Stability against breakup of charges (+3, −3, +2, −2) of masses (∞, 10, 5, 1) in a plane

Four point charges move in a continuous plane, with H = Σ pᵢ²/2mᵢ + Σᵢ<ⱼ qᵢqⱼ/rᵢⱼ and ħ = 1. Particles 1 to 4 have charges +3, −3, +2, −2 and masses ∞, 10, 5, 1. E is the bottom of the spectrum. Labels such as 12 name groups of particles. Is there a bound state, and by how much?

All bounds are rounded outwards (lower ones down, upper ones up). Percentages come from the printed numbers and, except the first trial function's, are rounded down.

By the HVZ theorem the continuum starts at the lowest breakup into two fragments. A trial energy proves binding only against lower bounds on those. A fragment with no attraction counts as 0, and a pair with attraction −g/r and ν = 1/mᵢ + 1/mⱼ has −2g²/ν. Triples are bounded below by a verified local energy (Barta) or by their pairs. Upper bounds come from Gaussians or from their own breakups. Rounded outwards:
12: g = 9, ν = 0.1, energy −1620
14: g = 6, ν = 1, energy −72
23: g = 6, ν = 0.3, energy −240
34: g = 4, ν = 1.2, energy [−26.6667, −26.6666]
123: [−1623.5725, −1620.0000], not shown to be below its pair 12
124: [−1623.4087, −1620.0000], not shown to be below its pair 12
134: [−72.1063, −72.0000], not shown to be below its pair 14
234: [−240.4020, −240.0000], not shown to be below its pair 23

The breakups are:
fragments | their charges | energy
12 + 34 | 0, 0 | [−1646.6667, −1646.6666]
124 + 3 | −2, +2 | [−1623.4087, −1620.0000]
123 + 4 | +2, −2 | [−1623.5725, −1620.0000]
14 + 23 | +1, −1 | −312
234 + 1 | −3, +3 | [−240.4020, −240.0000]
134 + 2 | +3, −3 | [−72.1063, −72.0000]
13 + 24 | +5, −5 | 0
The lowest is 12 + 34.

A first trial function is exp(−Σ aᵢⱼrᵢⱼ²), with a₁₂ = 13000, a₁₄ = 0.58, a₂₃ = 4.2, a₃₄ = 17 and the rest zero. Its kinetic energy is Σaν ≈ (13000 × 0.1 + 0.58 × 1 + 4.2 × 0.3 + 17 × 1.2) ≈ 1322. Each ⟨1/r⟩ is √(2π/Ω), where Ω is the pair's resistance in a network of conductances aᵢⱼ: Ω₁₂ = 7.692×10⁻⁵, Ω₁₃ = 0.2101, Ω₁₄ = 0.2534, Ω₂₃ = 0.2100, Ω₂₄ = 0.2533, Ω₃₄ = 0.05711. The potential energy is −9 × 285.8 + 6 × 5.469 − 6 × 4.980 − 6 × 5.470 + 6 × 4.980 − 4 × 10.49 ≈ −2614. The total, about −1292, is 22% short of −1646.6667.

Sums of such Gaussians, with every aᵢⱼ locally optimized as a random search adds terms, under a growing cap on their widths, give in ball arithmetic the upper bounds U. Margins are relative, and rounded down.
Gaussians | U | margin below −1646.6667 | seconds
1 | −1293.26 | −21.5% | 0.06
3 | −1619.16 | −1.68% | 0.2
8 | −1643.35 | −0.202% | 0.6
20 | −1646.4584 | −0.0127% | 1.3
60 | −1646.6612 | −3.35×10⁻⁴% | 2.6
200 | −1646.6635 | −1.95×10⁻⁴% | 7.4

The best U stays 0.0031 above the fragments' upper bound, with ⟨r₂₄⟩ = 4.1 in the last trial state. So no binding is found, though these bounds don't exclude it. A separate splitting of H into triples gives E ≥ −1654.8, so the binding energy is at most 8.14.